Rotating before bounding: a compass model in a field on a triangle with a tail

Each site has a spin ½ with Pauli matrices X, Y, Z, and a string is a product of these. Enclose the lowest eigenvalue E₀ of
  (a) H = −X₁X₂ − Y₁Y₃ − Z₂Z₃ − X₃X₄ − X₁ − X₂ − X₃ − X₄
  (b) H = 2Z₁Z₂ − 2X₁X₃ − 2Y₂Y₃ + 2Z₃Z₄ − Y₁ − 2Y₂ − Y₃ − 2Y₄

Bounds, including intermediate ones, are rounded outwards (lower ones down, upper ones up). Percentages come from the rounded numbers as printed.

(a) A sum Σ aP of mutually anticommuting strings squares to Σ a², so it is at least −√(Σ a²). Splitting the terms into such groups,
  −Z₂Z₃ − Y₁Y₃ − X₃X₄ ≥ −√(1 + 1 + 1) = −√3
  −X₁ − X₂ − X₁X₂ − X₃ − X₄ ≥ −5 (term by term)
and E₀ ≥ −5 − √3 ≥ −6.7321.

A unitary U = exp(iθG/2) keeps the spectrum but changes this bound, so G and θ can be chosen to improve it. A string P that anticommutes with G becomes U†PU = cP + i·sPG, where c = cos θ and s = sin θ. G = Y₁Z₃ with c = 0.6, s = −0.8 sends
  −X₁X₂ → −0.6X₁X₂ − 0.8Z₁X₂Z₃, −Y₁Y₃ → −0.6Y₁Y₃ − 0.8X₃, −X₃X₄ → −0.6X₃X₄ + 0.8Y₁Y₃X₄, −X₁ → −0.6X₁ − 0.8Z₁Z₃, −X₃ → −0.6X₃ + 0.8Y₁Y₃
and gives H′ = −0.6X₁X₂ − 0.8Z₁X₂Z₃ + 0.2Y₁Y₃ − 1.4X₃ − Z₂Z₃ − 0.6X₃X₄ + 0.8Y₁Y₃X₄ − 0.6X₁ − 0.8Z₁Z₃ − X₂ − X₄.
G = X₁Y₂Z₃ with c = 0.96, s = −0.28 sends
  −0.6X₁X₂ → −0.576X₁X₂ − 0.168Z₂Z₃, −1.4X₃ → −1.344X₃ + 0.392X₁Y₂Y₃, −Z₂Z₃ → −0.96Z₂Z₃ + 0.28X₁X₂, −0.6X₃X₄ → −0.576X₃X₄ + 0.168X₁Y₂Y₃X₄, −0.8Z₁Z₃ → −0.768Z₁Z₃ − 0.224Y₁Y₂, −X₂ → −0.96X₂ − 0.28X₁Z₂Z₃
and gives H″ = −0.296X₁X₂ − 1.128Z₂Z₃ − 0.8Z₁X₂Z₃ + 0.2Y₁Y₃ − 1.344X₃ + 0.392X₁Y₂Y₃ − 0.576X₃X₄ + 0.168X₁Y₂Y₃X₄ + 0.8Y₁Y₃X₄ − 0.6X₁ − 0.768Z₁Z₃ − 0.224Y₁Y₂ − 0.96X₂ − 0.28X₁Z₂Z₃ − X₄.

Grouping again,
  −0.6X₁ − 0.224Y₁Y₂ − 0.768Z₁Z₃ ≥ −1
  −0.96X₂ − 0.28X₁Z₂Z₃ ≥ −1
  −0.296X₁X₂ + 0.2Y₁Y₃ + 0.168X₁Y₂Y₃X₄ ≥ −0.395
  −1.344X₃ − 0.8Z₁X₂Z₃ − 1.128Z₂Z₃ ≥ −1.929
  0.392X₁Y₂Y₃ − 0.576X₃X₄ + 0.8Y₁Y₃X₄ ≥ −1.061
  −X₄ ≥ −1
so E₀ ≥ −6.385.

For an upper bound, use the original H and take these blocks side by side (unnormalized, with Z = 1 on ↑):
  4|↑↑↑⟩ + 4|↑↑↓⟩ + 3|↑↓↑⟩ + 5|↑↓↓⟩ + 5|↓↑↑⟩ + 3|↓↑↓⟩ + 4|↓↓↑⟩ + 4|↓↓↓⟩ on sites 1, 2 and 3, with ⟨X₁⟩ = ⟨X₂⟩ = 32/33, ⟨X₃⟩ = ⟨X₁X₂⟩ = 31/33, ⟨Y₁Y₃⟩ = ⟨Z₂Z₃⟩ = 8/33
  |↑⟩ + |↓⟩ on site 4, with ⟨X₄⟩ = 1
A term's mean is the product of its parts' means in the blocks. This gives ⟨H⟩ = −31/33 − 8/33 − 8/33 − 31/33 − 32/33 − 32/33 − 31/33 − 1 = −206/33 ≤ −6.2424.

Hence −6.385 ≤ E₀ ≤ −6.2424, a gap of 2.3% of the trial energy's depth below the spectrum's mean (at 0). Numerically (uncertified) E₀ ≈ −6.2426, so the lower bound has over 99% of the slack.

(b) Grouping the terms,
  2Z₁Z₂ − 2Y₂ ≥ −√(4 + 4) = −2√2
  −2X₁X₃ − 2Y₂Y₃ + 2Z₃Z₄ ≥ −√(4 + 4 + 4) = −2√3
  −Y₁ − Y₃ − 2Y₄ ≥ −4 (term by term)
and E₀ ≥ −4 − 2√2 − 2√3 ≥ −10.2926.

G = Z₁X₃ with c = 0.96, s = −0.28 sends
  −2X₁X₃ → −1.92X₁X₃ + 0.56Y₁, −2Y₂Y₃ → −1.92Y₂Y₃ + 0.56Z₁Y₂Z₃, 2Z₃Z₄ → 1.92Z₃Z₄ + 0.56Z₁Y₃Z₄, −Y₁ → −0.96Y₁ − 0.28X₁X₃, −Y₃ → −0.96Y₃ + 0.28Z₁Z₃
and gives H′ = 2Z₁Z₂ − 2.2X₁X₃ − 0.4Y₁ − 1.92Y₂Y₃ + 0.56Z₁Y₂Z₃ + 1.92Z₃Z₄ + 0.56Z₁Y₃Z₄ − 2Y₂ − 0.96Y₃ + 0.28Z₁Z₃ − 2Y₄.
G = Z₁X₂ with c = 0.96, s = −0.28 sends
  2Z₁Z₂ → 1.92Z₁Z₂ + 0.56Y₂, −2.2X₁X₃ → −2.112X₁X₃ + 0.616Y₁X₂X₃, −0.4Y₁ → −0.384Y₁ − 0.112X₁X₂, −1.92Y₂Y₃ → −1.8432Y₂Y₃ + 0.5376Z₁Z₂Y₃, 0.56Z₁Y₂Z₃ → 0.5376Z₁Y₂Z₃ − 0.1568Z₂Z₃, −2Y₂ → −1.92Y₂ + 0.56Z₁Z₂
and gives H″ = 2.48Z₁Z₂ − 1.36Y₂ − 2.112X₁X₃ + 0.616Y₁X₂X₃ − 0.384Y₁ − 0.112X₁X₂ − 1.8432Y₂Y₃ + 0.5376Z₁Z₂Y₃ + 0.5376Z₁Y₂Z₃ − 0.1568Z₂Z₃ + 1.92Z₃Z₄ + 0.56Z₁Y₃Z₄ − 0.96Y₃ + 0.28Z₁Z₃ − 2Y₄.

Grouping again,
  −0.384Y₁ − 0.112X₁X₂ + 0.28Z₁Z₃ ≥ −0.489
  2.48Z₁Z₂ − 2.112X₁X₃ − 1.8432Y₂Y₃ ≥ −3.743
  −1.36Y₂ + 0.616Y₁X₂X₃ + 0.5376Z₁Z₂Y₃ ≥ −1.587
  −0.1568Z₂Z₃ + 0.5376Z₁Y₂Z₃ − 0.96Y₃ ≥ −1.112
  1.92Z₃Z₄ + 0.56Z₁Y₃Z₄ − 2Y₄ ≥ −2.829
so E₀ ≥ −9.76.

For an upper bound, use the original H and start from the state with Y₁ = Y₂ = Y₃ = Y₄ = 1. Apply U in turn for
  G = X₁Z₃, c₁ = 15/17, s₁ = 8/17
  G = Z₃X₄, c₂ = 12/13, s₂ = 5/13
  G = Z₁X₂, c₃ = 12/13, s₃ = 5/13
Only products of the fixed strings have nonzero means in the starting state, so ⟨Z₁Z₂⟩ = −s₃ = −5/13, ⟨X₁X₃⟩ = s₁c₂c₃ = 1152/2873, ⟨Y₂Y₃⟩ = c₁c₂c₃ = 2160/2873, ⟨Z₃Z₄⟩ = −s₂ = −5/13, ⟨Y₁⟩ = c₁c₃ = 180/221, ⟨Y₂⟩ = c₃ = 12/13, ⟨Y₃⟩ = c₁c₂ = 180/221, ⟨Y₄⟩ = c₂ = 12/13. This gives ⟨H⟩ = 2·(−5/13) − 2·(1152/2873) − 2·(2160/2873) + 2·(−5/13) − 180/221 − 2·(12/13) − 180/221 − 2·(12/13) ≤ −9.1653.

Hence −9.76 ≤ E₀ ≤ −9.1653, a gap of 6.5% of the trial energy's depth below the spectrum's mean (at 0). Numerically E₀ ≈ −9.1938, so the lower bound has 95% of the slack.